5 to 20 fermions held together by a Gaussian well in two dimensions

N identical fermions move in the two-dimensional continuum at zero total momentum, with H = Σpᵢ²/2m + Σv(rᵢⱼ) over all pairs and v(r) = −20 exp(−r²). Units are ħ = m = 1. They have two spin states. Bound the bottom E of the spectrum when these hold 4 + 1, 8 + 6 or 13 + 7 particles.

Bounds are rounded outwards (lower ones down, upper ones up), with each boson energy in the summary rounded up. Gaps come from the printed numbers.

Pairs. At zero total momentum H is the sum over pairs of ap² + v with a = 2/N (Hall–Post), so an even pair is above that operator's lowest even level, and an odd pair above its lowest odd one (0 if there is none). Even pairs outnumber odd ones by at most Σ(column − row) over the Young diagram whose columns are the spin populations.
Stars. H is also half the sum, over each choice of a central particle, of the others moving independently around it in ap² + v with a = 1/(N − 1) (Lévy-Leblond). They must fill its levels by Pauli's rule. Let Fₙ be the sum of the lowest n states; labels such as 1p count the levels within a partial wave. A spin state with n particles then contributes [(N − n)Fₙ + nFₙ₋₁]/2.
Upper bounds come from determinants of oscillator orbitals, the lowest being exp(−r²/2s), filled in the order x, y, xx, xy, …. With Q quanta, their internal kinetic energy is (Q + (N − 1))/2s, and their potential energy is a sum of Talmi integrals Iₖ, the means of v in the densities r²ᵏ exp(−r²/2s). As v is concave in r², any tangent α + λr² lies above it, and that solvable problem bounds E from the same side (envelope theory).

N = 4 + 1. At a = 2/5 the even and odd levels are at least −14.76 and −9.95. The diagram gives −5, so on average at least 7.5 of the 10 pairs are odd, and E ≥ 2.5 × (−14.76) + 7.5 × (−9.95) ≥ −111.6. At a = 1/4 the lowest states are at or above −15.79 (1s), −11.84 (1p ×2) and −8.44 (2s), so E ≥ 0.5 F₄ + 2 F₃ + 2 F₁ = 0.5 × (−47.91) + 2 × (−39.47) + 2 × (−15.79) ≥ −134.5. The determinant has Q = 4 and ⟨H⟩ = 4/s + (19/8)I₀ + (15/2)I₁ − (17/8)I₂ + (9/4)I₃. At s = 0.0945, I₀, I₁, … ≈ −16.821, −14.147, −11.898, −10.007, so ⟨H⟩ ≈ 42.33 − 143.28 and E ≤ −100.9. The tangent at r = 0.578 has α ≈ −19.104 and λ ≈ 14.320, so E ≤ 10α + 8√(10λ) ≤ −95.3.

N = 8 + 6. At a = 1/7 the even and odd levels are at least −16.77 and −13.68. The diagram gives −37, so at least 64 of the 91 pairs are odd, and E ≥ 27 × (−16.77) + 64 × (−13.68) ≥ −1329. At a = 1/13 the lowest states are at or above −17.60 (1s), −15.28 (1p ×2), −13.12 (2s), −13.04 (1d ×2) and −11.04 (2p ×2), so E ≥ 3 F₈ + 4 F₇ + 4 F₆ + 3 F₅ = 3 × (−109.44) + 4 × (−98.40) + 4 × (−87.36) + 3 × (−74.32) ≥ −1295. The determinant has Q = 22 and ⟨H⟩ = 17.5/s + 17I₀ + (3471/64)I₁ − (479/16)I₂ + (1821/32)I₃ − (399/16)I₄ + (1135/64)I₅. At s = 0.0529, I₀, I₁, … ≈ −18.086, −16.356, −14.791, −13.376, −12.096, −10.939, so ⟨H⟩ ≈ 331 − 1405 and E ≤ −1074. The tangent at r = 0.509 has α ≈ −19.43 and λ ≈ 15.44, so E ≤ 91α + 35√(28λ) ≤ −1040.

N = 13 + 7. At a = 1/10 the even and odd levels are at least −17.28 and −14.65. The diagram gives −92, so at least 141 of the 190 pairs are odd, and E ≥ 49 × (−17.28) + 141 × (−14.65) ≥ −2913. At a = 1/19 the lowest states are at or above −18.01 (1s), −16.06 (1p ×2), −14.23 (2s), −14.17 (1d ×2), −12.45 (2p ×2), −12.34 (1f ×2), −10.79 (3s) and −10.74 (2d ×2), so E ≥ 3.5 F₁₃ + 6.5 F₁₂ + 6.5 F₇ + 3.5 F₆ = 3.5 × (−174.55) + 6.5 × (−163.81) + 6.5 × (−105.15) + 3.5 × (−92.70) ≥ −2684. The determinant has Q = 43 and ⟨H⟩ = 31/s + ⟨V⟩. At s = 0.0446, ⟨H⟩ ≈ 695 − 2921 and E ≤ −2226. The tangent at r = 0.513 has α ≈ −19.4177 and λ ≈ 15.3722, so E ≤ 190α + 62√(40λ) ≤ −2151.

Summary. The first bound puts every pair in the even level. The gap is between the best lower bound and the upper one, relative to the size of the lower bound.
N | no Pauli rule | parity | stars | upper bound | gap
4 + 1 | −147.6 | −111.6 | −134.5 | −100.9 | 9.6% (parity)
8 + 6 | −1527 | −1329 | −1295 | −1074 | 17% (stars)
13 + 7 | −3284 | −2913 | −2684 | −2226 | 17% (stars)
Subtracting the energy of a Gaussian state of as many bosons proves that antisymmetry costs at least −111.6 + 147.4 = 35.8 for N = 5, −1295 + 1525 = 230 for N = 14 and −2684 + 3281 = 597 for N = 20.